O(4) quantum rotors on the simple cubic lattice

Each site of the infinite simple cubic lattice has a unit vector n with 4 components, whose squared angular momentum L² has levels l(l + 2). A site has 6 neighbours.
H = ½ Σ L_i² − (3/2) Σ_⟨ij⟩ n_i·n_j.
Bound the ground-state energy per site, e.

Bounds are rounded outwards (lower ones down, upper ones up). Gaps come from the printed bounds.

Write the coupling as −(9/2)n·γn, where the matrix γ has 1/6 on bonds. Then −1 ≤ γ ≤ 1, and dropping L² gives e ≥ −9/2. Next give each bond the share |γ_ij| of its ends' kinetic energy. Its ground state is rotation invariant, and there it is |γ_ij| times the pendulum L² − 9 cos θ, with cos θ = n_i·n_j, which is tridiagonal on the zonal harmonics C_l, since cos θ C_l = ((l + 2)C_(l+1) + l C_(l−1))/(2l + 2). Its off-diagonal entries are negative, so putting any positive numbers in place of the C_l bounds it by the least ratio of a row's value to its C_l. Successive ratios C_l/C_(l−1) = 0.441, 0.277, 0.187, 0.16, 1, 1, … give at least −3.974. The shares add up to ½ per site, so e ≥ −1.987.

Completing a square gives L_i² ≥ div F_i − F_i² for any tangent field F_i. For a matrix B = b(γ), let F_i be the part of (Bn)_i tangent to the sphere, and s = n_i·(Bn)_i. Then L_i² ≥ 3(B_ii − s) + s² − (Bn)_i², and s² − 3s ≥ −9/4. What is left of H is a quadratic form in unit vectors, which its extreme eigenvalue bounds, so
e ≥ (3/2) tr b − 9/8 − ½ max(b² + 9γ),
with the trace taken per site and the maximum over −1 ≤ γ ≤ 1. Closed walks give tr γ² = 6/6² = 1/6, tr γ⁴ = 90/6⁴ and tr γ⁶ = 1860/6⁶, while tr γ = tr γ³ = tr γ⁵ = 0.
b = 2.63 − 1.71γ has tr b = 2.63 and b² + 9γ = 6.9169 + 0.0054γ + 2.9241γ² ≤ 9.847, so e ≥ −2.104.
b = 3 − 1.71γ − 0.94γ² has tr b ≈ 2.84333 and b² + 9γ = 9 − 1.26γ − 2.7159γ² + 3.2148γ³ + 0.8836γ⁴ ≤ 9.123, so e ≥ −1.422.
b = 3.01 − 1.5γ − 0.76γ² − 0.5γ³ has tr b ≈ 2.88333 and b² + 9γ = 9.0601 − 0.03γ − 2.3252γ² − 0.73γ³ + 2.0776γ⁴ + 0.76γ⁵ + 0.25γ⁶ ≤ 9.063, so e ≥ −1.332.
The spherical model's b = √(9 − 9γ) has tr b ≥ 2.9241 by Gauss quadrature, so e ≥ −1.239, which is the spin-wave energy less 9/8.

From above, independent rotors with |ψ|² = exp(κ cos θ) have ⟨cos θ⟩ = m(κ) = I₂(κ)/I₁(κ) and energy (3/8)κm − (9/2)m². At κ = 4.7, m = 0.7032 and e ≤ −0.985. The bound from a Jastrow state, |ψ|² = exp(−0.42 × potential energy), is only −0.329. If |ψ|² is the distribution of the directions of correlated Gaussian vectors, the bound is only −0.737.

The table collects the lower bounds, by the degree of b. Gaps to −0.985 are relative to the best trial state's |e|, 0.985.
method | e ≥ | gap | seconds
single bonds | −1.987 | 102% | –
degree 1 | −2.104 | 114% | 0.003
degree 2 | −1.422 | 44% | 0.01
degree 3 | −1.332 | 35% | 0.006
degree 5 | −1.263 | 28% | 0.01
degree 8 | −1.245 | 26% | 0.04
square root | −1.239 | 26% | 0.1
So −1.239 ≤ e ≤ −0.985. Second-order perturbation theory gives −(3 × 9/4)/12 ≈ −0.563, above a trial state. Spin waves give −9/2 + 3/2 × 2.924 ≈ −0.11, above a trial state.
The structure factor S(k) averages to n² = 1 over the zone. For k ≠ 0, reflection positivity caps each component's susceptibility at 1/ε, with ε = 9(1 − γ(k)), and its double commutator with H is 3/4. So S(k) ≤ ½√(12/ε), whose average is at most ½√12 × 0.372. The rest, at least 0.35, must sit at k = 0, which proves long-range order.

With the coupling scaled, and the better lower bound's gap relative to the size of the upper bound:
factor | e ≥ (bonds) | e ≥ (square root) | e ≤ | state | gap
1/8 | −0.0517 | −0.0119 | −0.0085 | Jastrow | 40%
1/4 | −0.1958 | −0.0490 | −0.0324 | Jastrow | 51%
1/2 | −0.671 | −0.274 | −0.121 | Gaussian | 126%
2 | −5.17 | −3.93 | −3.60 | product | 9.2%
4 | −12.30 | −10.36 | −9.95 | product | 4.1%
16 | −59.97 | −55.59 | −54.94 | product | 1.2%